Kambe's coupling scheme for a Heisenberg magnet on a triangle with a tail

Site i has spin sᵢ and spin vector Sᵢ (ħ = 1). Find the lowest eigenvalue E₀, and the fields h at which the magnetization jumps when −hΣᵢ Sᵢᶻ is added, for
  (a) H = S₁·S₄ + S₂·S₃ + S₂·S₄ + S₃·S₄, with spin 1 on sites 1, 2 and 3; 1/2 on site 4
  (b) H = S₁·S₄ − 2S₂·S₃ + S₂·S₄ + S₃·S₄, with spin 1 on sites 1 and 4; 2 on sites 2 and 3
  (c) H = S₁·S₄ + 4S₂·S₃ + S₂·S₄ + S₃·S₄, with spin 1/2 on site 1; 1 on sites 2, 3 and 4
  (d) H = 3S₁·S₄ + 5S₂·S₃ + 3S₂·S₄ + 3S₃·S₄, with all spins 3/2

(a) Let A = S₂ + S₃, B = S₁ + A, S = B + S₄. Then
  H = S₂·S₃ + B·S₄ = (1/2)A² − (1/2)B² + (1/2)S² − 19/8.
These squares commute, a group of spin p has the square p(p + 1), and only the triangle rule ties their spins. For each spin of each group, keep the least sum of the terms within it, with the spins of its two parts that reach it:
  For A, spin 0 gives 0; 1 gives 1; 2 gives 3
  For B, spin 0 from (1, 1) gives 1; 1 from (1, 0) gives −1; 2 from (1, 1) gives 1 − 3 = −2; 3 from (1, 2) gives 3 − 6 = −3
  For S, spin 1/2 from (1, 1/2) gives −1 + 3/8 = −5/8; 3/2 from (2, 1/2) gives −2 + 15/8 = −1/8; 5/2 from (3, 1/2) gives −3 + 35/8 = 11/8; 7/2 from (3, 1/2) gives −3 + 63/8 = 39/8

So E₀ = −5/8 − 19/8 = −3, at total spin 1/2. Minimizing each square separately would give −8, 167% too low. The slopes of the lower convex hull of the last line are the fields: the magnetization jumps to 3/2 at h = 1/2, to 5/2 at h = 3/2 and to 7/2 at h = 7/2.

(b) With the same groups,
  H = −2S₂·S₃ + B·S₄ = −A² − (1/2)B² + (1/2)S² + 11.
The least partial sums are
  For A, spin 0 gives 0; 1 gives −2; 2 gives −6; 3 gives −12; 4 gives −20
  For B, spin 0 from (1, 1) gives −2; 1 from (1, 2) gives −6 − 1 = −7; 2 from (1, 3) gives −12 − 3 = −15; 3 from (1, 4) gives −20 − 6 = −26; 4 from (1, 4) gives −20 − 10 = −30; 5 from (1, 4) gives −20 − 15 = −35
  For S, spin 0 from (1, 1) gives −7; 1 from (2, 1) gives −15 + 1 = −14; 2 from (3, 1) gives −26 + 3 = −23; 3 from (4, 1) gives −30 + 6 = −24; 4 from (5, 1) gives −35 + 10 = −25; 5 from (5, 1) gives −35 + 15 = −20; 6 from (5, 1) gives −35 + 21 = −14

So E₀ = −25 + 11 = −14, at total spin 4. Minimizing each square separately would give −24, 71% too low. The magnetization jumps to 5 at h = 5 and to 6 at h = 6.

(c) With the same groups,
  H = 4S₂·S₃ + B·S₄ = 2A² − (1/2)B² + (1/2)S² − 9.
The least partial sums are
  For A, spin 0 gives 0; 1 gives 4; 2 gives 12
  For B, spin 1/2 from (1/2, 0) gives −3/8; 3/2 from (1/2, 1) gives 4 − 15/8 = 17/8; 5/2 from (1/2, 2) gives 12 − 35/8 = 61/8
  For S, spin 1/2 from (1/2, 1) gives −3/8 + 3/8 = 0; 3/2 from (1/2, 1) gives −3/8 + 15/8 = 3/2; 5/2 from (3/2, 1) gives 17/8 + 35/8 = 13/2; 7/2 from (5/2, 1) gives 61/8 + 63/8 = 31/2

So E₀ = −9, at total spin 1/2. Minimizing each square separately would give −13, 44% too low. The magnetization jumps to 3/2 at h = 3/2, to 5/2 at h = 5 and to 7/2 at h = 9.

(d) With the same groups,
  H = 5S₂·S₃ + 3B·S₄ = (5/2)A² − (3/2)B² + (3/2)S² − 195/8.
The least partial sums are
  For A, spin 0 gives 0; 1 gives 5; 2 gives 15; 3 gives 30
  For B, spin 1/2 from (3/2, 1) gives 5 − 9/8 = 31/8; 3/2 from (3/2, 0) gives −45/8; 5/2 from (3/2, 1) gives 5 − 105/8 = −65/8; 7/2 from (3/2, 2) gives 15 − 189/8 = −69/8; 9/2 from (3/2, 3) gives 30 − 297/8 = −57/8
  For S, spin 0 from (3/2, 3/2) gives −45/8; 1 from (5/2, 3/2) gives −65/8 + 3 = −41/8; 2 from (7/2, 3/2) gives −69/8 + 9 = 3/8; 3 from (7/2, 3/2) gives −69/8 + 18 = 75/8; 4 from (7/2, 3/2) gives −69/8 + 30 = 171/8; 5 from (7/2, 3/2) gives −69/8 + 45 = 291/8; 6 from (9/2, 3/2) gives −57/8 + 63 = 447/8

So E₀ = −45/8 − 195/8 = −30, at total spin 0. Minimizing each square separately would give −123/2, 105% too low. The magnetization jumps to 1 at h = 1/2, to 2 at h = 11/2, to 3 at h = 9, to 4 at h = 12, to 5 at h = 15 and to 6 at h = 39/2.